Eight s and d bosons between the O(6) and SU(3) limits: the lowest L = 8 level

In the interacting boson model of a nucleus, eight bosons occupy one s and five d states. With n_d the number of d bosons, d̃_m = (−1)^m d_(−m) and T_k = [d† × d̃] coupled to rank k,
H = −Q·Q, Q = d†s + s†d̃ − 0.6 (√7/2) T₂,
in units of the quadrupole strength. Bound E, the lowest energy with angular momentum L = 8.

After allowing for any numerical error, bounds are rounded outwards (lower ones down, upper ones up), and gaps come from the printed numbers. In the pair matrices, diagonal elements are rounded down, and the others away from zero.

Q = 0.4 Q′ + 0.6 Q″ mixes generators of O(6) and SU(3), so Q·Q = 0.4 Q′·Q′ + 0.6 Q″·Q″ − 0.42 T₂·T₂. In the labels σ of O(6) and τ of O(5), Q′·Q′ = σ(σ + 4) − τ(τ + 3), while Q″·Q″ = C/2 − 3L(L + 1)/8 with the SU(3) Casimir C = λ² + μ² + λμ + 3λ + 3μ, and T₂·T₂ = [4n_d(n_d + 5) − 4τ(τ + 3) + L(L + 1)]/14. So at L = 8, H = f − 0.4 σ(σ + 4) − 0.3 C, with f = 0.6 n_d + 0.12 n_d² + 0.28 τ(τ + 3) + 18.36, and E is at least the sum of the parts' minima. This L allows τ = 4, 5, 6, 7, 8 with n_d = τ, τ + 2, …, and f is least at n_d = 4, τ = 4. With σ ≤ 8 and C ≤ 16·19 (at λ = 16, μ = 0), E ≥ 30.52 − 38.4 − 91.2 ≥ −99.08. The first two parts both conserve τ, and together are tridiagonal in n_d, since σ(σ + 4) = 8·12 − P†P with P = d̃·d̃ − s². At τ = 4 the diagonal is (−3.08, 6.92, 24.28) and the off-diagonal −0.4·(√312, √120), with no eigenvalue below −6.87. Next, τ = 5 has none below −2.30, τ = 6 none below 3.19 and τ = 7 none below 9.64, nor does the remaining τ. So E ≥ −6.87 − 91.2 ≥ −98.07.

H is also a sum over 28 pairs, once one-body terms are shared among 7 partners. On the pair states (s², d²) of spin 0, (sd, d²) of spin 2 and d² of spin 4, the pair Hamiltonian, rounded so that its lowest eigenvalues can only fall, is [−1.4286, −4.4722; −4.4722, −1.7258], [−2.9472, 2.245; 2.245, −0.1958] and −0.8258, with lowest eigenvalues ≥ −6.0519, −4.2045 and −0.8258. So E ≥ 28·(−6.0519) ≥ −169.46. Fixing ⟨L·L⟩ = 72 gives −98.02. That optimum is no state, since its unrounded moments give ⟨|d†s − s†d̃|²⟩ ≈ −44 and ⟨T₃·T₃⟩ ≈ −4.1.

Squares of one-body operators can't be negative, so they can be subtracted from H first, as can any multiple of L·L − 72, which vanishes in this sector. The best choice, rounded, is O₁†·O₁ + 0.357 (L·L − 72), with O₁ = −0.22 d†s + 0.28 s†d̃ + 0.02 (√7/2) T₂. The pair matrices become [−0.5798, −4.1967; −4.1967, 2.8402], [−2.5079, 2.2428; 2.2428, 2.2299] and −3.3988, with lowest eigenvalues ≥ −3.4016, −3.4012 and −3.3988. So E ≥ 28·(−3.4016) ≥ −95.25. Unrounded, the bound is −95.21. Reoptimized, it falls to −96.71 without the squares of rank 2, while any other one kind can be left out to these digits.

The lowest L = 8 states of the three symmetry limits, and diagonalization (32 states), give upper bounds. The relaxations' moments are uncertified.
source | bound on E | ⟨n_d⟩ | ⟨n_d²⟩ | ⟨Q·Q⟩
U(5) vibrator | ≤ −60.67 | 4.00 | 16.00 | 60.68
O(6) γ-soft rotor | ≤ −74.49 | 4.67 | 22.75 | 74.49
SU(3) rotor | ≤ −91.91 | 5.78 | 34.60 | 91.91
diagonalization | ≤ −93.30 | 5.36 | 29.90 | 93.30
with squares (30 ms) | ≥ −95.21 | 5.17 | 33.06 | 95.21
pairs and L·L (20 ms) | ≥ −98.02 | 4.98 | 39.85 | 98.02
So −95.21 ≤ E ≤ −93.30, with the lower bound from the unrounded squares, which aren't printed. Relative to the quadrupole energy 93.30, the gaps are 6.2% for the separate Casimirs, 5.1% for the tridiagonal bound, 5.1% for pairs with ⟨L·L⟩ fixed and 2.0% with squares. Those last two fix only the mean of L·L, and mixing 9/34 of the true L = 16 level into the L = 0 one meets that at the energy (9/34)·(−23.12) + (25/34)·(−119.95) ≈ −94.32, which no positivity condition could exclude.

Two lower bounds and the upper bound, for even L up to 8:
L | tridiagonal | with squares | E ≤
0 | −126.58 | −120.91 | −119.95
2 | −123.65 | −118.77 | −117.68
4 | −117.95 | −113.77 | −112.42
6 | −109.44 | −105.92 | −104.26
8 | −98.07 | −95.21 | −93.30
E(2) − E(0) lies between 1.18 and 3.23, and the ratio [E(4) − E(0)]/[E(2) − E(0)] between 2.21 and 6.39, which excludes a harmonic vibrator's 2.